Enclosing the natural occupation numbers of cyclopentadienethione

Cyclopentadienethione, C₅H₄S, is the planar ring C(S)–CH–CH–CH–CH, numbered 1 to 5 in that order, with S6 on C1. The ring atoms lie on a circle in the yz plane, with z pointing from its centre to C1 and numbers increasing from +z towards +y, and outside bonds are radial. Its bonds, and their symmetric copies, are C1–C2 = 1.48, C2–C3 = 1.36, C3–C4 = 1.48, C1–S6 = 1.63 and C–H = 1.09 Å. Ĥ is the Coulomb Hamiltonian of 6 π electrons (44 more are frozen) in 6 orbitals: π₁² π₂² π₃² of Hartree–Fock (RHF) in cc-pVDZ, and the 3 virtual π combinations closest to the STO-3G space. Its rounded integrals define a finite-basis problem, not the continuum one. Energies are in mEh, with totals counted from E(RHF) = −589.152 Eh. The Fock levels are π₁ −519 (23% on C1), π₂ −373 (51% on S6), π₃ −331 (33% each on C2 and C5), π₄ 67 (33% on S6), π₅ 330 (35% on C1) and π₆ 341 (33% each on C3 and C4). Percentages are uncertified weights of orbitals on atoms and, below, of vectors in excitations i → a of the RHF determinant (only the largest are listed).

ψ is the lowest of 95 ¹A₁ states (in C₂v), and n₁ ≥ … ≥ n₆ are the eigenvalues of its spin-summed one-electron density matrix. Given sharp floors L under its energy and β under the next level, bound them from the energies E and occupations of trial states φ: configuration interaction truncated by excitation rank. Bounds are rounded outwards. Widths are taken from the printed bounds; other table entries, intermediate steps and diagnostics use unrounded values.

As an exception, sums of occupations come from their rounded bounds. The margin (±) from Weyl's inequality is rounded up.

The second ¹A₁ level (26% π₁ → π₄), rounded down, is β = 208. A verified Cholesky factorization of Ĥ − β plus a rank-one term proves that only ψ lies below it (this step needs the whole matrix, and is not timed below). A converged Temple bound gives L ≈ −76.5732. By Eckart, the angle between φ and ψ has sin²θ ≤ (E − L)/(β − L). Half of any orbital's occupation is a probability, sin²α, and no measurement separates two states by more than their angle, so α moves by at most θ. By min–max this holds for each n_k.

CISD lies 5.0349 above L, so θ ≤ arcsin √(5.0349/284.573) ≈ 0.1335. Its n₄ = 0.1075 has α = 0.2339, so ψ's lies between 2 sin²(0.2339 − θ) and 2 sin²(0.2339 + θ), in [0.020, 0.258]. Its n₃ = 1.9204 has α = 1.3700, so ψ's lies between 2 sin²(1.3700 − θ) and 2 sin²(1.3700 + θ), in [1.784, 1.991]. Weyl's inequality with the trace distance gives only n₄ = 0.1075 ± 0.267, which does not even prove it positive. The last column divides by the uncertified true n₄ = 0.128.
φ | dimension | ms to find φ | E − L | θ ≤ | true θ (uncertified) | n₃ of φ | of ψ | n₄ of φ | of ψ | width/n₄
RHF | 1 | <0.1 | 76.6 | 0.546 | 0.35 | 2 | [1.461, 2] | 0 | [0, 0.539] | 4.2
CISD | 31 | 0.6 | 5.03 | 0.134 | 0.069 | 1.9204 | [1.784, 1.991] | 0.1075 | [0.020, 0.258] | 1.9
CISDT | 64 | 0.7 | 4.48 | 0.126 | 0.062 | 1.9183 | [1.790, 1.988] | 0.1093 | [0.024, 0.251] | 1.8
CISDTQ | 89 | 1 | 0.0887 | 0.0177 | 0.0067 | 1.9036 | [1.887, 1.919] | 0.1275 | [0.110, 0.146] | 0.28
CISDTQ5 | 94 | 1 | 0.0647 | 0.0151 | 0.0054 | 1.9035 | [1.890, 1.917] | 0.1276 | [0.113, 0.143] | 0.23

With CISDTQ5's θ ≤ 0.0151:
occupation | φ's natural orbital | in φ | α | in ψ
n₁ | 100% π₁ | 1.9489 | 1.4103 | [1.939, 1.959]
n₂ | 100% π₃ | 1.9131 | 1.3608 | [1.900, 1.925]
n₃ | 100% π₂ | 1.9035 | 1.3493 | [1.890, 1.917]
n₄ | 98% π₄ | 0.1276 | 0.2554 | [0.113, 0.143]
n₅ | 100% π₆ | 0.0561 | 0.1682 | [0.046, 0.067]
n₆ | 98% π₅ | 0.0508 | 0.1601 | [0.041, 0.061]

The weak occupations, from n₄ on, add up to [0.200, 0.271], while 6 less the others gives [0.199, 0.271]. Between 0.02 and 1.98, a common rule for choosing active orbitals, lie n₁ to n₆, and provably no others. Lowering L by 0.1 would widen n₄ to [0.105, 0.153], by 1 to [0.074, 0.194] and by 10 to [0.009, 0.365].